Eight spin-½ electrons on Haldane's sphere at 2l = 7 with Coulomb repulsion, total spin 0

N = 8 spin-½ electrons share the 8 orbitals of one Landau level on a sphere, a finite shell with l = 7/2. That is the value 2l = N − 1 of the ferromagnetic ν = 1 state. With n_m the number of pairs of angular momentum 2l − m (spin triplets for odd m, singlets otherwise), and Haldane's pseudopotentials V_m as coefficients,
H = 1.0012 n₀ + 0.5178 n₁ + 0.4028 n₂ + 0.3491 n₃ + 0.3187 n₄ + 0.3005 n₅ + 0.29 n₆ + 0.2851 n₇.
These are the rounded values for 1/r (in units of e²/εℓ) in the n = 0 Landau level, with r the chord in magnetic lengths ℓ and radius √(7/2). There is no neutralizing background. Bound the lowest energy E with total spin S = 0.

Bounds are rounded outwards (lower ones down, upper ones up), and the certificate's constant down. Gaps come from the printed numbers, and the shares of the excess are rounded to sum to 100%.

The 8 numbers n_m ≥ 0 sum to 28, of which S(S + 1)/2 + 3N(N − 2)/8 = 18 are triplets. Spread evenly over the pair states they give 13.760, the mean energy of all 1,764 states with S = S_z = 0. The best S = 0 vector in 390 occupation states (0.1 s) gives E ≤ 12.234. Gaps to the upper bound are given as shares of the 1.526 gained below that mean.

Minimizing ⟨H⟩ over mean n_m, under conditions that every state obeys, bounds E from below. The rank-k density multipole has the square G_k = 8 + 2 Σ R_k(m) n_m ≥ 0, where the 6j symbol in R_k(m) = 8(−1)^m{7/2 7/2 7−m; 7/2 7/2 k} makes it a polynomial in x = (7 − m)(8 − m)/31.5 − 1: R₁ = x, R₂ = (63 x² + 2 x − 21)/40. The spin density gives G′_k = 24 + 2 (Σ_triplet − 3 Σ_singlet) R_k n_m ≥ 0.
With G₁ alone, the minimum 11.047 has n₁ = 48/11, n₂ = 10 and n₃ = 150/11, where R₁ ≈ 0.333, −0.048, −0.365 and G₁ = 0.
With G₁ and G₂ alone, the minimum 11.533 has n₁ = 716/77, n₂ = 10, n₃ = 36/11 and n₇ = 38/7, where R₂ ≈ −0.333, −0.524, −0.333, 1.000 and G₁ = G₂ = 0.
With G₁, …, G₃ alone, the minimum 11.645 has n₁ = 400/33, n₂ = 4.5, n₃ ≈ 0.760, n₄ = 5.5 and n₅ = 215/42, where R₃ ≈ −0.515, −0.013, 0.437, 0.403, −0.048 and G₁ = G₂ = G₃ = 0.
With G₁, …, G₄ alone, the minimum 11.668 has n₀ ≈ 0.0466, n₁ ≈ 12.49, n₂ ≈ 2.29, n₃ = 112/33, n₄ ≈ 7.66 and n₇ = 19/9, where R₄ ≈ 0.071, −0.333, 0.446, 0.111, −0.437, 1.000 and G₁ = G₂ = G₃ = G₄ = 0.
Each row gives the bound, and the multipole that its minimum violates most (relative to its constant term), both from unrounded n_m.
conditions | E ≥ | gap | worst multipole | time
G_k, k ≤ 1 | 11.047 | 78% | G₂ = −14 | <1 ms
G_k, k ≤ 2 | 11.533 | 46% | G₃ = −9.8 | <1 ms
G_k, k ≤ 3 | 11.645 | 39% | G₄ = −4.1 | 1 ms
G_k, k ≤ 4 | 11.668 | 37% | G′₃ = −8.5 | 1 ms
G_k, k ≤ 5 | 11.668 | 37% | all ≥ 0 | 1 ms
all G_k, G′_k | 11.668 | 37% | all ≥ 0 | 3 ms
Onsager's choice, subtracting the potential's own multipole expansion, gives 11.659 (gap 38%).

A rounded certificate for the full linear program subtracts
0.2082 G₁ + 0.1232 G₂ + 0.0557 G₃ + 0.0185 G₄ + 0.0007 G₅ − 0.005 (triplets − 18)
from H, leaving the constant −3.34040 and pair energies ≥ 0.53590. So E ≥ 28·0.53590 − 3.34040 ≥ 11.664. The best trial state's excess of 0.570 over that sits, by unrounded values, in G₁ (47%), G₃ (21%), G₂ (17%), G₄ (11%) and n₅ (3%), with the other 1% in smaller terms. The unrounded certificate, which isn't printed, proves the stronger 11.668.

For cubic O, O†O + OO† has no three-body part, so it constrains the n_m too. Its positivity for O = a†a†a† (T1: 16 blocks up to 3×3, 40 ms) gives 11.960 (gap 18%). Adding O = a†a†a (T2: 21 blocks up to 8×8, 80 ms) gives 11.963 (gap 18%). In all, 11.963 ≤ E ≤ 12.234, with the lower bound from the run with T2, whose own certificate isn't printed.

The mean n_m at each optimum, and the structure factor from all the unrounded n_m (uncertified):
m | x | spread evenly | linear program | + T1, T2 | best trial
0 | 0.78 | 4.17 | 0.05 | 0.87 | 1.31
1 | 0.33 | 8.36 | 12.55 | 10.73 | 10.27
2 | −0.05 | 3.06 | 1.92 | 3.00 | 3.69
3 | −0.37 | 5.79 | 4.45 | 5.41 | 5.21
4 | −0.62 | 1.94 | 6.36 | 3.52 | 3.33
5 | −0.81 | 3.21 | 0 | 1.79 | 2.19
6 | −0.94 | 0.83 | 1.67 | 2.60 | 1.67
7 | −1.00 | 0.64 | 1.00 | 0.07 | 0.34
G_k/8 for k = 1, …, 7, linear program: 0, 0, 0, 0, 0, 1.54, 1.33.
+ T1, T2: 0.00, 0.16, 0.16, 0.33, 0.51, 0.68, 1.38.
Best trial: 0.16, 0.10, 0.27, 0.42, 0.61, 0.81, 1.08.

The same conditions, spin by spin:
S | E ≥ | E ≤
0 | 11.963 | 12.234
1 | 11.932 | 12.099
2 | 11.872 | 11.958
3 | 11.781 | 11.813
4 | 11.660 | 11.661
So the ground state has S = 4.